Exactly solvable pieces for the mixed-spin (1/2, 3/2) Heisenberg model on a bond-depleted simple cubic lattice, J = (1/2, 1/2, −1, 1/2)

Spins 1/2 (A sites) and 3/2 (B sites) sit on an infinite simple cubic lattice with 1/4 of its bonds removed. Its 3D cell has eight sites (A1 to A4, B1 to B4), and B3(−1,0,0) is B3 shifted by (−1,0,0) cells. Each cell's 18 bonds form four symmetry classes:
class 1, J₁ = 1/2: A1–B3, A1–B3(−1,0,0), A2–B2, A2–B2(−1,0,0), A3–B1, A3–B1(1,0,0), A4–B4, A4–B4(1,0,0) (making chains)
class 2, J₂ = 1/2: A1–A2(0,−1,0), A1–A2(1,−1,0), A3–A4(0,0,1), A3–A4(1,0,1) (making chains)
class 3, J₃ = −1: B1–B2, B3–B4(1,−1,1) (making dimers)
class 4, J₄ = 1/2: A1–B1, A2–B4, A3–B3, A4–B2 (making dimers)
H = Σ J Sᵢ·Sⱼ counts each bond once, with ħ = 1. Bound the ground-state energy per site, e.

Decimal bounds are rounded outwards (lower ones down, upper ones up). Gaps and percentages come from the printed numbers.

Let cₖ be the mean of ⟨S·S⟩ over class k. The classes have 1, 1/2, 1/4 and 1/2 bonds per site, so e = (1/2)c₁ + (1/4)c₂ − (1/4)c₃ + (1/4)c₄. An operator inequality on a small piece, averaged over its symmetry copies, constrains c₁, c₂, c₃ and c₄ in any state. Minimizing e under such constraints gives a lower bound. A piece's sites are numbered as listed, and a sum of spins shares its letter with its quantum number.

Single bonds allow −5/4 ≤ c₁, c₄ ≤ 3/4 for spins 1/2 and 3/2, −3/4 ≤ c₂ ≤ 1/4 for spins 1/2 and 1/2 and −15/4 ≤ c₃ ≤ 9/4 for spins 3/2 and 3/2, so e ≥ −27/16, with the optimum c = (−5/4, −3/4, 9/4, −5/4).

Stars.
(a) On the four-arm star {A1, A2(0,−1,0), B1, B3, B3(−1,0,0)}, K = S₂+S₃+S₄+S₅ and T = S₁+K give S₁·K = (1/2)T(T+1) − (1/2)K(K+1) − 3/8, with minimum −3 at (K, T) = (5, 9/2) (next −5/2 at (4, 7/2), then −2 at (3, 5/2)). Its bonds 1–4, 1–5 (class 1), 1–2 (class 2) and 1–3 (class 4) give 2c₁ + c₂ + c₄ ≥ −3, which the last optimum's −9/2 violates.
By c₃ ≤ 9/4 and (a), e = (1/4)(−c₃) + (1/4)(2c₁ + c₂ + c₄) ≥ −9/16 − 3/4 = −21/16, now at c = (−3/4, −1/4, 9/4, −5/4).

Complete multipartite pieces.
(b) On the square {A1, A3, B1, B3} (opposite corners first), K = S₁+S₂, L = S₃+S₄ and T = K+L give K·L = (1/2)T(T+1) − (1/2)L(L+1) − (1/2)K(K+1), with minimum −4 at (K, L, T) = (1, 3, 2) (next −3 at (1, 2, 1)). Its bonds 1–4, 2–3 (class 1) and 1–3, 2–4 (class 4) give 2c₁ + 2c₄ ≥ −4, which the last optimum's −4 just meets.
They gain nothing, as c = (−3/4, −1/4, 9/4, −5/4) still satisfies both inequalities kept for these pieces. The other is 2c₁ + 2c₂ ≥ −3, from equal weights on the square {A1, A1(1,0,0), A2(1,−1,0), B3} (opposite corners first).

Trial states give upper bounds.
Put B1, B2, B3 and B4 down and A1, A2, A3 and A4 up, reversing with each step along the second or third axis. Then 8 of 8, 4 of 4, 0 of 2 and 4 of 4 bonds are antiparallel, so c = (−3/4, −1/4, 9/4, −3/4) and e ≤ −19/16 = −1.1875.
On each antiparallel bond, with i up and j down, now apply exp(−2iθ SˣᵢSʸⱼ), and write s = sin θ, u = cos θ. These gates commute, and a partner of spin S shortens a site's mean spin by u^(2S). Summing 2S over a site's partners gives m = 11 (A1, A2, A3, A4) and 3 (B1, B2, B3, B4). With g = uᵐ⁻¹, a gated bond's ⟨S·S⟩ is multiplied by gᵢgⱼ + s(gᵢ + gⱼ), and any other's by u^(2S) for each partner that its ends don't share:
  c₁ = −(3/4)u¹² − (3/4)su² − (3/4)su¹⁰
  c₂ = −(1/4)u²⁰ − (1/2)su¹⁰
  c₃ = (9/4)u⁶
  c₄ = −(3/4)u¹² − (3/4)su² − (3/4)su¹⁰
At s = 0.1, c ≈ (−0.8517, −0.2736, 2.1832, −0.8517) and e ≤ −1.2529.

Each row keeps the pieces above it, except in the last column. Gaps run from the exact fractions above to the −1.2529 of the gated state, relative to its magnitude.
pieces added | inequalities kept for these pieces (the strongest for each left side) | e ≥ | gap | e ≥ from these and single bonds
single bonds | 8 | −1.6875 | 35% | −1.6875
stars | 18 | −1.3125 | 4.8% | −1.3125
complete multipartite pieces | 2 | −1.3125 | 4.8% | −1.4375
The last column also rests on:
  for complete multipartite pieces, e = (1/4)(−c₃) + (1/8)(2c₁ + 2c₄) + (1/8)(2c₁ + 2c₂) ≥ −9/16 − 1/2 − 3/8 = −23/16
Of the inequalities kept in all rows together, 17 aren't printed above, as no bound in the table needs them.

So −1.3125 ≤ e ≤ −1.2529. The gated state leaves slack 0.0668 in c₃ ≤ 9/4 and 0.1713 in (a). Multiplied by 1/4 and 1/4, that is 28% and 72% of the gap of 0.0596. With e ≤ −1.2529, single bonds and the lettered inequalities force c₁ ≤ −0.380; c₃ ≥ 2.011; c₄ ≤ 0.489.

Varying J₁ alone also uses:
  2c₁ ≥ −2, from equal weights on the two-arm star {A1, B3, B3(−1,0,0)}
  c₂ + c₄ ≥ −3/2, from equal weights on the two-arm star {A1, A2(0,−1,0), B1}
The bound is then a broken line:
J₁ | optimal c | e ≥
0 to 1/2 | (−3/4, −1/4, 9/4, −5/4) | −15/16 − (3/4)J₁
1/2 to 2 | (−1, −1/4, 9/4, −3/4) | −13/16 − J₁